A lower bound worked in full for the bromomethyl cation (H₂CBr⁺), (4e, 3o)

The model geometry is planar C2v, with these bond lengths in Å: C–Br 1.74; each C–H 1.10. Angle: H1–C–H2 121°. H is the Coulomb Hamiltonian of 4 electrons in the 3 natural orbitals of a ¹A₁ CASSCF/cc-pVDZ solution, with 19 inner orbitals (10 a₁, 1 a₂, 3 b₁, 5 b₂) kept full.

Orbitals (C2v labels; main atomic weights):
1 (a₁): σ(C–Br, C–H); C 2s 40%, Br 4p 30%
2 (b₁): π(C–Br); Br 4p 73%, C 2p 26%
3 (b₁): π*(C–Br); C 2p 69%, Br 4p 25%

With E_pq = Σ_σ a†_pσ a_qσ, and leaving out the constant energy of the nuclei and inner orbitals, H = Σ h_pq E_pq + ½ Σ (pq|rs)(E_pq E_rs − δ_qr E_ps). The integrals below, rounded to whole millihartrees (mEh), define this finite model, whose lower bounds say nothing about the continuum. Those not related to them by permutation symmetry are zero.
h₁₁ = −2242, h₂₂ = −1852, h₃₃ = −1629, h₂₃ = 2
(11|11) = 421, (22|22) = 415, (33|33) = 441, (11|22) = 368, (11|33) = 410, (22|33) = 386
(12|12) = 31, (13|13) = 61, (23|23) = 109
(11|23) = 28, (12|13) = 10, (22|23) = −32, (23|33) = 44

Enclose its lowest singlet energy E by a trial state and a certificate short enough to check.

Energy bounds are rounded outwards (lower ones down, upper ones up), and floors on eigenvalues are rounded down. Gaps come from the printed energies.

The determinant Φ with occupations |220⟩ has E₀ = 2h₁₁ + 2h₂₂ + (11|11) + (22|22) + 4(11|22) − 2(12|12) = −5942. These orthogonal functions have its spin:
E₃₂²Φ/2, with coupling to Φ (23|23) = 109, lies −2h₂₂ + 2h₃₃ − (22|22) + (33|33) − 4(11|22) + 4(11|33) + 2(12|12) − 2(13|13) = 580 above it
E₃₁²Φ/2, with coupling to Φ (13|13) = 61, lies −2h₁₁ + 2h₃₃ − (11|11) + (33|33) − 4(11|22) + 4(22|33) + 2(12|12) − 2(23|23) = 1162 above it
On Φ and these, H − E₀ has the lower triangle [0; 109, 580; 61, 31, 1162]. The coefficients 1, −0.18, −0.05 give E ≤ −5942 − 23.085/1.0349 ≤ −5964.30. Full CI, which is numerically exact, gives E ≤ −5964.319, so the correlation energy E₀ − E is 22.319 mEh.

On 4 electrons, H is a sum over pairs of K = (h + h′)/3 + v, where h and h′ act on the pair's two electrons and v is their repulsion. A singlet has on average 3 singlet and 3 triplet pairs. Each costs at least K's lowest eigenvalue for its spin (the D condition). The normalized pair 11 has 2×(−2242)/3 + 421 = −1073.7, and 12 has (−2242 − 1852)/3 + 368 ± 31. Here are K's blocks, as rounded lower triangles, each with a floor on its eigenvalues that was proved by exact elimination.
Singlet 11, 22, 23, 33: [−1073.7; 31.0, −819.7; 14.1, −44.3, −665.3; 61.0, 109.0, 63.2, −645.0] ≥ −1083.5
Singlet 12, 13: [−965.7; 38.7, −819.3] ≥ −975.4
Triplet 12, 13: [−1027.7; 18.7, −941.3] ≥ −1031.6
Triplet 23: at least −883.4
So E ≥ −3×1083.5 − 3×1031.6 = −6345.3, a gap of 1707% of the correlation energy.

Holes give the Q condition. The full shell has the Fock elements F₁₁ = −2242 + 421 + 2×368 − 31 + 2×410 − 61 = −357, F₂₂ = −1852 + 415 + 2×368 − 31 + 2×386 − 109 = −69, F₃₃ = −1629 + 441 + 2×410 − 61 + 2×386 − 109 = 234 and F₂₃ = 60, and the energy tr(h + F) = −5915. Its 2 holes have −F for h and the same repulsion, and form one singlet pair.
Singlet 11, 22, 23, 33: [1135.00; 31.00, 553.00; 14.14, −130.11, 330.00; 61.00, 109.00, −22.63, −27.00] ≥ −49.32
Singlet 12, 13: [825.00; −22.00, 594.00] ≥ 591.92
So E ≥ −5915 − 49.32 = −5964.32, which is exact but for rounding, since any state of one pair is allowed.